A characteristic polynomial for the three-state quantum Potts model on a triangle

The bonds ⟨ij⟩ are 1–2, 1–3, 2–3. Each site has one of three colours. A bond with equal colours has energy J, and each change of one site's colour has amplitude −h. Enclose the lowest eigenvalue E₀ for
  (a) J = 4; h = 3
  (b) J = 6; h = 1
  (c) J = 4; h = 1

Bounds are rounded outwards (lower ones down, upper ones up). Percentages come from the rounded numbers as printed.

(a) No off-diagonal element is positive, so by Perron–Frobenius some ground state is nonnegative and has every symmetry. Up to the site permutations (1 2 3) and (1 2), and renaming the colours, the amplitudes (with their weights) are ψ₁ on AAA (3), ψ₂ on AAB (18), ψ₃ on ABC (6). The weight w counts the configurations that share an amplitude. H is symmetric for the squared norm Σ wψ², and ⟨H⟩ = Σ wψ(Hψ)/Σ wψ². On the amplitudes, H acts as
  (Hψ)₁ = 12ψ₁ − 18ψ₂
  (Hψ)₂ = −3ψ₁ − 5ψ₂ − 6ψ₃
  (Hψ)₃ = −18ψ₂
The sums of the principal minors, size by size, are 12 − 5 = 7; −114 − 108 = −222; −1296. So q(x) = det(x − H) = x³ − 7x² − 222x + 1296.

Expand about a whole number just below the spectrum: q(−15 + u) = u³ − 52u² + 663u − 324. The roots u are real because H is Hermitian, and positive because the signs alternate. With cₖ the coefficient of uᵏ, Σ 1/u = −c₁/c₀ and Σ 1/u² = (c₁² − 2c₀c₂)/c₀², and each sum exceeds the term of the lowest root. Σ 1/u = 221/108 gives E₀ ≥ −14.5114 (Newton's step), and Σ 1/u² = (663² − 2·324·52)/324² gives E₀ ≥ −15 + 324/√405873 ≥ −14.4915. The quotient of the sums is a weighted mean of the roots, so E₀ ≤ −15 + 663·324/405873 ≤ −14.4707. The trial state ψ = (3, 4, 5) has Hψ = (−36, −59, −72) and ⟨H⟩ = (−324 − 4248 − 2160)/(27 + 288 + 150) = −2244/155 ≤ −14.4774.

Hence −14.4915 ≤ E₀ ≤ −14.4774, a gap of 0.097% of the trial energy's depth below the best unsymmetrized configuration (at 0). Numerically (uncertified) E₀ ≈ −14.4912, so the upper bound has 98% of the slack.

(b) Now
  (Hψ)₁ = 18ψ₁ − 6ψ₂
  (Hψ)₂ = −ψ₁ + 3ψ₂ − 2ψ₃
  (Hψ)₃ = −6ψ₂
The minors add to 18 + 3 = 21; 48 − 12 = 36; −216. So q(x) = x³ − 21x² + 36x + 216.

Now q(−3 + u) = u³ − 30u² + 189u − 108. Σ 1/u = 7/4 gives E₀ ≥ −2.4286, and Σ 1/u² = (189² − 2·108·30)/108² gives E₀ ≥ −3 + 108/√29241 ≥ −2.3685. Their quotient gives E₀ ≤ −3 + 189·108/29241 ≤ −2.3019. The trial state ψ = (1, 4, 10) has Hψ = (−6, −9, −24) and ⟨H⟩ = (−18 − 648 − 1440)/(3 + 288 + 600) = −26/11 ≤ −2.3636.

Hence −2.3685 ≤ E₀ ≤ −2.3636, a gap of 0.21% of the trial energy's depth below the best unsymmetrized configuration (at 0). Numerically E₀ ≈ −2.36615, so the upper bound has 52% of the slack.

(c) Now
  (Hψ)₁ = 12ψ₁ − 6ψ₂
  (Hψ)₂ = −ψ₁ + ψ₂ − 2ψ₃
  (Hψ)₃ = −6ψ₂
The minors add to 12 + 1 = 13; 6 − 12 = −6; −144. So q(x) = x³ − 13x² − 6x + 144.

Now q(−4 + u) = u³ − 25u² + 146u − 104. Σ 1/u = 73/52 gives E₀ ≥ −3.2877, and Σ 1/u² = (146² − 2·104·25)/104² gives E₀ ≥ −4 + 104/√16116 ≥ −3.1808. Their quotient gives E₀ ≤ −4 + 146·104/16116 ≤ −3.0578. The trial state ψ = (2, 5, 9) has Hψ = (−6, −15, −30) and ⟨H⟩ = (−36 − 1350 − 1620)/(12 + 450 + 486) = −501/158 ≤ −3.1708.

Hence −3.1808 ≤ E₀ ≤ −3.1708, a gap of 0.32% of the trial energy's depth below the best unsymmetrized configuration (at 0). Numerically E₀ ≈ −3.17496, so the lower bound has 58% of the slack.